⁸⁶Y in the p1/2–g9/2 shell model with a contact force

⁸⁶Y is modelled as one proton and nine neutrons outside an inert ⁷⁶Sr core, in the finite basis of the orbits 1p1/2 and 0g9/2 at ε = 0 and 0.9 MeV. They interact only through the contact force −C b³ δ(r₁ − r₂), for oscillator orbitals of length b, with C = 100 MeV for pairs of isospin 0 and 80 MeV for isospin 1. Bound the ground-state energy E, the lowest of 208 levels.

After allowing for any numerical error, bounds are rounded outwards (lower ones down, upper ones up). Gaps come from the printed numbers.

Diagonal elements of the interaction V, in MeV:
p1/2–p1/2, J = 0, 1: −1.44, −1.80
p1/2–g9/2, J = 4, 5: −1.27, −0.69 (T = 0) and 0, −0.46 (T = 1)
g9/2–g9/2, J = 0…9: −3.83, −2.47, −0.93, −1.07, −0.48, −0.87, −0.29, −0.96, −0.15, −1.74
Between J = 0 pairs in p1/2, g9/2, V ≈ [−1.44, −1.14; −1.14, −3.83].

Average over all determinants of protons (p1/2)¹, neutrons (p1/2)² (g9/2)⁷. Pair counts times means of the unrounded V, isospin 0 then 1, are 1.5·(−1.801) + 1.5·(−1.441) for p1/2–p1/2, 3.5·(−0.955) + 17.5·(−0.255) for p1/2–g9/2 and 21·(−0.425) for g9/2–g9/2. With Σε = 6.3, this centroid gives E ≤ −15.29.

H is the sum over 45 pairs of V + (ε₁ + ε₂)/9, whose lowest eigenvalues, with their (J, T), are at least −4.114 (0⁺, 1), −2.812 (1⁺, 0), −1.537 (9⁺, 0) and −1.255 (1⁺, 0). So E ≥ 45·(−4.114) ≥ −185.13. By Yang's bound one pair state holds at most 10·16/(2·24) = 10/3 pairs, so filling the multiplets gives E ≥ 10·(−4.114) + 10·(−2.812) + 25·(−1.537) ≥ −107.69.

Minimizing ⟨H⟩ over two-body density matrices that obey necessary conditions gives a lower bound. Coupled to good angular momentum, the matrix has 18 entries, with ⟨T²⟩ ≥ 20. D, Q and G require ⟨O†O⟩ ≥ 0 for O = aa, a†a† and a†a, and T1 and T2 require ⟨O†O + OO†⟩ ≥ 0 for a†a†a† and a†a†a, in blocks labelled by the rank, parity and isospin of O. Where a row's optimum clearly violates a block not yet imposed, one is named. The last row gives up isospin averaging, to fix exactly Z = 1 valence proton.
conditions | blocks, largest size | E ≥ | gap | violated eigenvalue | time
D | 14, 2 | −185.11 | 5240% | G(1⁺, 0): −3.4 | 10 ms
DQ | 28, 2 | −185.11 | 5240% | G(1⁺, 0): −3.4 | 20 ms
DG | 38, 2 | −26.01 | 237% | T2(3/2⁻, 1/2): −0.23 | 30 ms
DQG | 52, 2 | −26.01 | 237% | T2(3/2⁻, 1/2): −0.23 | 40 ms
+T1 | 93, 5 | −25.95 | 235% | T2(1/2⁻, 1/2): −0.20 | 90 ms
+T2 | 140, 16 | −22.67 | 132% | – | 0.2 s
+sharp Z | 156, 32 | −20.39 | 60% | – | 0.5 s
From above, Hartree–Fock (0.2 s) gives −16.19 and diagonalization in the better parity sector (92 states, 40 ms) gives −18.47. So −20.39 ≤ E ≤ −18.47 MeV, with the lower bound from the +sharp Z row, whose own certificate isn't printed. Gaps to that upper bound are shares of 3.18 MeV, the trial state's gain below the centroid.

In the trial state, the DQG certificate's squares make up its gap of 7.54 MeV (G 55%, D 45%). Of its 24 G blocks, these matter most. Listed, from unrounded values, are the lowest eigenvalue at the DQ optimum, the MeV lost if the block is dropped, its squares' value in the trial state, and the main transitions in its leading square.
block | eigenvalue | loss | value | transitions
(1⁺, 0) | −3.39 | 7.5 | 1.62 | 72% g9/2→g9/2, 28% p1/2→p1/2
(5⁻, 0) | −3.22 | 2.4 | 0.84 | 69% g9/2→p1/2, 31% p1/2→g9/2
(3⁺, 0) | −3.39 | 1.2 | 0.08 | 100% g9/2→g9/2
(9⁺, 0) | −3.39 | 0.96 | 0.72 | 100% g9/2→g9/2
(5⁺, 0) | −3.39 | 0.42 | 0.84 | 100% g9/2→g9/2
(0⁺, 1) | 1.54 | 0.026 | 0.03 | 86% p1/2→p1/2, 14% g9/2→g9/2

The orbits' occupations (uncertified), and the number of pairs in the fullest J = 0 isotriplet, with I the total spin:
optimum | p1/2 | g9/2 | pairs | ⟨I²⟩
DQ | 1.54 | 8.46 | 45.00 | −1685.0
DQG | 2.20 | 7.80 | 2.17 | 0.0
+T1 | 1.84 | 8.16 | 2.12 | 0.0
+T2 | 2.19 | 7.81 | 2.25 | 0.8
Hartree–Fock | 3.00 | 7.00 | 1.50 | 22.4
diagonalization | 2.45 | 7.55 | 1.45 | 20.0

With ⟨H⟩ ≤ −18.47 added, the last rung proves that the lowest state has, on average, 0.43 to 3.01 nucleons in p1/2 and 6.99 to 9.57 in g9/2.